Eight spin-polarized electrons on Haldane's sphere at 2l = 16 with Coulomb repulsion in graphene's n = 1 level

N = 8 spin-polarized electrons share the 17 orbitals of one Landau level on a sphere, a finite shell with l = 8. That is one flux quantum below the value 2l = 2 N + 1 of the anti-Pfaffian ν = 1/2 state. With n_m the number of pairs of angular momentum 2l − m (m odd), and Haldane's pseudopotentials V_m as coefficients,
H = 0.5574 n₁ + 0.3439 n₃ + 0.2722 n₅ + 0.238 n₇ + 0.2182 n₉ + 0.2061 n₁₁ + 0.1987 n₁₃ + 0.195 n₁₅.
These are the rounded values for 1/r (in units of e²/εℓ) in graphene's n = 1 level (equal parts of n = 0 and n = 1), with r the chord in magnetic lengths ℓ and radius √(15/2). There is no neutralizing background. Bound the ground-state energy E.

Bounds are rounded outwards (lower ones down, upper ones up), and the certificate's constant down. Gaps come from the printed numbers.

The 8 numbers n_m ≥ 0 sum to 28. Spread evenly over the pair states they give 9.237, the mean energy of all 24,310 states. The occupations 11000001111100001 of the L_z orbitals give E ≤ 8.619. An unrestricted determinant (0.1 s) gives E ≤ 8.538. The best vector in 910 occupation states (30 ms) gives E ≤ 8.270. Gaps to the best upper bound are given as shares of the 0.967 gained below that mean.

Minimizing ⟨H⟩ over mean n_m, under conditions that every state obeys, bounds E from below. The rank-k density multipole has the square G_k = 8 + 2 Σ R_k(m) n_m ≥ 0, where the 6j symbol in R_k(m) = 17(−1)^m{8 8 16−m; 8 8 k} makes it a polynomial in x = (16 − m)(17 − m)/144 − 1: R₁ = x, R₂ = (144 x² + x − 48)/95.
With G₁ alone, the minimum 7.426 has n₅ = 156/7 and n₇ = 40/7, where R₁ ≈ −0.083, −0.375 and G₁ = 0. Dually, with rounded multipliers, every V_m ≥ 0.2819 + 0.1173 R₁, and Σ R_k n_m ≥ −4, so E ≥ 28·0.2819 − 4·0.1173 ≥ 7.424.
With G₁ and G₂ alone, the minimum 7.938 has n₃ = 164/15, n₅ = 716/65 and n₁₅ = 236/39, where R₂ ≈ −0.397, −0.496, 0.958 and G₁ = G₂ = 0. Dually, again with rounded multipliers, every V_m ≥ 0.3194 + 0.1883 R₁ + 0.0639 R₂, so E ≥ 28·0.3194 − 4·0.2522 ≥ 7.934.
With G₁, …, G₃ alone, the minimum 8.033 has n₃ ≈ 14.99, n₅ ≈ 2.17, n₉ ≈ 4.45 and n₁₁ ≈ 6.38, where R₃ ≈ −0.373, 0.110, 0.360, −0.039 and G₁ = G₂ = G₃ = 0.
With G₁, …, G₁₀ alone, the minimum 8.059 has n₁ ≈ 0.318, n₃ ≈ 13.88, n₅ ≈ 2.84, n₇ ≈ 1.10, n₉ ≈ 4.45, n₁₁ ≈ 3.58 and n₁₃ ≈ 1.83, where R₁₀ ≈ −0.012, −0.202, −0.252, 0.304, −0.318, 0.331, −0.316 and G₁ = G₂ = G₃ = G₈ = G₉ = G₁₀ = 0.
Each row gives the bound, and the multipole that its minimum violates most, both from unrounded n_m.
conditions | E ≥ | gap | worst multipole | time
G_k, k ≤ 1 | 7.426 | 87% | G₂ = −17 | <1 ms
G_k, k ≤ 2 | 7.938 | 34% | G₃ = −8.8 | <1 ms
G_k, k ≤ 3 | 8.033 | 25% | G₉ = −4.1 | <1 ms
G_k, k ≤ 4 | 8.033 | 25% | G₉ = −4.1 | <1 ms
G_k, k ≤ 5 | 8.033 | 25% | G₉ = −4.1 | <1 ms
G_k, k ≤ 6 | 8.033 | 25% | G₉ = −4.1 | <1 ms
G_k, k ≤ 8 | 8.033 | 25% | G₉ = −4.1 | <1 ms
G_k, k ≤ 10 | 8.059 | 22% | all ≥ 0 | 1 ms
Onsager's choice, subtracting the potential's own multipole expansion, gives 7.966 (gap 31%).

A rounded certificate for the full linear program subtracts
0.1369 G₁ + 0.0724 G₂ + 0.0221 G₃ + 0.0041 G₈ + 0.0141 G₉ + 0.0113 G₁₀
from H, leaving the constant −2.08720 and pair energies ≥ 0.36227. So E ≥ 28·0.36227 − 2.08720 ≥ 8.056. The best trial state's excess of 0.214 over that sits, by unrounded values, in G₂ (39%), G₃ (30%), G₁₀ (12%), G₉ (12%) and G₈ (5%), with the other 2% in smaller terms. The unrounded certificate, which isn't printed, proves the stronger 8.059.

For cubic O, O†O + OO† has no three-body part, so it constrains the n_m too. Its positivity for O = a†a†a† (T1: 19 blocks up to 3×3, 20 ms) gives 8.189 (gap 8.4%). Adding O = a†a†a (T2: 23 blocks up to 8×8, 60 ms) gives 8.244 (gap 2.7%). In all, 8.244 ≤ E ≤ 8.270, with the lower bound from the run with T2, whose own certificate isn't printed.

The mean n_m at each optimum, and the structure factor from all the unrounded n_m (uncertified):
m | x | spread evenly | linear program | + T1, T2 | best trial
1 | 0.67 | 6.38 | 0.32 | 1.86 | 2.02
3 | 0.26 | 5.56 | 13.88 | 10.26 | 10.08
5 | −0.08 | 4.74 | 2.84 | 4.55 | 4.35
7 | −0.38 | 3.91 | 1.10 | 2.44 | 2.64
9 | −0.61 | 3.09 | 4.45 | 3.60 | 3.69
11 | −0.79 | 2.26 | 3.58 | 3.34 | 3.37
13 | −0.92 | 1.44 | 1.83 | 1.62 | 1.54
15 | −0.99 | 0.62 | 0 | 0.34 | 0.33
G_k/8 for k = 1, …, 12, linear program: 0, 0, 0, 0.96, 2.62, 1.31, 0.46, 0, 0, 0, 0.49, 0.87.
+ T1, T2: 0.00, 0.12, 0.31, 1.01, 1.83, 0.98, 0.59, 0.35, 0.22, 0.26, 0.43, 0.64.
Best trial: 0.00, 0.14, 0.36, 0.95, 1.79, 0.99, 0.59, 0.34, 0.22, 0.29, 0.46, 0.64.

Adding ⟨H⟩ ≤ 8.27 and extremizing each quantity proves that every ground state has 1.83 ≤ ⟨n₁⟩ ≤ 2.18, 9.40 ≤ ⟨n₃⟩ ≤ 10.75, 9.86 ≤ ⟨G₅⟩ ≤ 17.02 and G₁ ≤ 0.226. As L(L + 1) = 72 G₁, its angular momentum is L ≤ 3, out of a possible 36.